Freezing one spin at a time: a lower bound for a C₁₄H₁₄ dication with one hexagon in the Hubbard model

The neutral parent is C₁₄H₁₄, with the SMILES [CH2]C(=C)C1=CC(=C)C(C([CH2])=C)=CC1=C. Its 14 carbons, numbered in that order, have one π orbital each, and the 14 bonds are 1–2–3, 4–5–6–7, 8–9–10, 12–13–14, 2–4, 4–13, 6–8, 8–12 and 9–11. The Hamiltonian is H = −t Σ hᵢⱼ + U Σ nᵢ↑nᵢ↓, where hᵢⱼ = Σσ (c†ᵢσ cⱼσ + h.c.) hops along a bond. Here t = 1 and U = 4, so energies are in units of t.

We bound E₀, the lowest energy of this finite lattice model with 12 π electrons, from below using only 14×14 matrices.

Bounds are rounded outwards (lower ones down, upper ones up), unless marked “about”. Gaps and percentages come from the printed numbers.

The Hückel levels are ±2.380, ±1.920, ±1.414 (twice), ±0.751, ±0.291 and 0 (twice), so 12 free electrons close a shell below a gap of 0.291. Minimizing the one-body part and the interaction separately gives about −16.34. From above, the best determinant found, with Sᶻ = 2, gives −8.028 and a matrix-product state of bond dimension 200 gives E₀ ≤ −9.590, a correlation energy of 1.562.

Every multiplet has a state with six electrons of each spin. Write H = H↑ + H↓, where H↑ has the up spins' one-body terms and half of the interaction. The down electrons don't move in H↑ (a Falicov–Kimball model), so its minimum is found by freezing them on six atoms, raising those by 2, and filling the lowest six levels. H↓ has the same minimum. There are 3,003 patterns, in 827 symmetry classes, and all were bounded in interval arithmetic in 0.09 s. These are the lowest eight and the highest two. A bond is cut if just one of its ends holds a frozen electron.

frozen on | equivalent patterns | bonds cut | moving electrons there | energy ≥
{1, 3, 7, 8, 10, 11} | 2 | 8 | 0.69 | −5.7840
{1, 3, 5, 7, 10, 11} | 2 | 7 | 0.67 | −5.7722
{1, 3, 7, 10, 11, 13} | 2 | 8 | 0.70 | −5.7293
{1, 3, 4, 7, 10, 11} | 2 | 8 | 0.69 | −5.7058
{1, 5, 7, 8, 10, 11} | 4 | 9 | 0.68 | −5.6955
{5, 7, 8, 10, 11, 14} | 2 | 9 | 0.67 | −5.6692
{1, 3, 4, 8, 10, 11} | 1 | 10 | 0.74 | −5.6450
{1, 3, 7, 10, 11, 12} | 2 | 7 | 0.71 | −5.6399
{2, 5, 6, 8, 9, 13} | 2 | 11 | 1.24 | −4.0614
{2, 4, 6, 8, 9, 13} | 1 | 10 | 1.27 | −3.9829

With {1, 3, 7, 8, 10, 11} frozen, the filled levels are −2.179, −1.333, −1.266, −0.863, −0.205 and 0.062, and the next is 1.032. Before rounding, the filled levels add up to the table's first energy, so E₀ ≥ 2×(−5.7840) = −11.5680. That closes 71% of the distance from −16.34 to the upper bound and leaves 127% of the correlation energy.

Nothing yet makes the frozen and the moving electrons share one density, as the two spins do at Sᶻ = 0 in any multiplet. Adding Σ wᵢ(nᵢ↑ − nᵢ↓) to H↑ and subtracting it from H↓ leaves H unchanged, and keeps the halves mirror images. A moving electron now pays wᵢ and a frozen one −wᵢ. The table gives mean densities per spin and atom for the pattern above, each rounded on its own, and tuned values of w, with w₁ = 0.

equivalent atoms | frozen | moving | trial state | w
1, 3, 10, 11 | 1 | 0.10 | 0.42 | 0
2, 9 | 0 | 0.75 | 0.42 | 0.22
4, 8 | 1/2 | 0.39 | 0.44 | 0.18
5, 12 | 0 | 0.63 | 0.43 | 0.12
6, 13 | 0 | 0.60 | 0.44 | 0.21
7, 14 | 1/2 | 0.43 | 0.44 | 0

lowest patterns now | bonds cut | filled levels' sum ≥ | Σw over the pattern | energy ≥
{1, 2, 6, 9, 10, 12} | 9 | −4.4649 | 0.77 | −5.2349
{1, 2, 6, 9, 10, 13} | 10 | −4.3724 | 0.86 | −5.2324
{1, 2, 5, 9, 10, 12} | 8 | −4.5524 | 0.68 | −5.2324
{1, 2, 7, 9, 10, 13} | 8 | −4.5823 | 0.65 | −5.2323
{2, 6, 7, 9, 10, 14} | 8 | −4.5805 | 0.65 | −5.2305
{1, 5, 6, 9, 10, 12} | 8 | −4.5597 | 0.67 | −5.2297

So E₀ ≥ 2×(−5.2349) = −10.4698, and the gap shrinks by 56%, to 56% of the correlation energy. For other U and electron numbers N the same steps give:

U | N | a lowest pattern at w = 0 | bonds cut | E₀ ≥ | with tuned w | E₀ ≤ (determinant)
−4 | 12 | {2, 5, 7, 8, 9, 13} | 13 | −32.791 | −32.567 | −30.130
0.5 | 12 | {1, 3, 7, 8, 10, 11} | 8 | −15.414 | −15.084 | −14.972
2 | 12 | {1, 3, 7, 8, 10, 11} | 8 | −13.334 | −12.510 | −11.273
8 | 12 | {1, 3, 5, 7, 10, 11} | 7 | −9.790 | −8.666 | −5.502
16 | 12 | {1, 3, 5, 7, 10, 11} | 7 | −8.557 | −7.770 | −4.493
4 | 10 | {1, 3, 7, 10, 14} | 5 | −13.302 | −11.477 | −9.228
4 | 14 | {2, 5, 7, 8, 10, 11, 13} | 14 | −9.006 | −9.006 | −6.413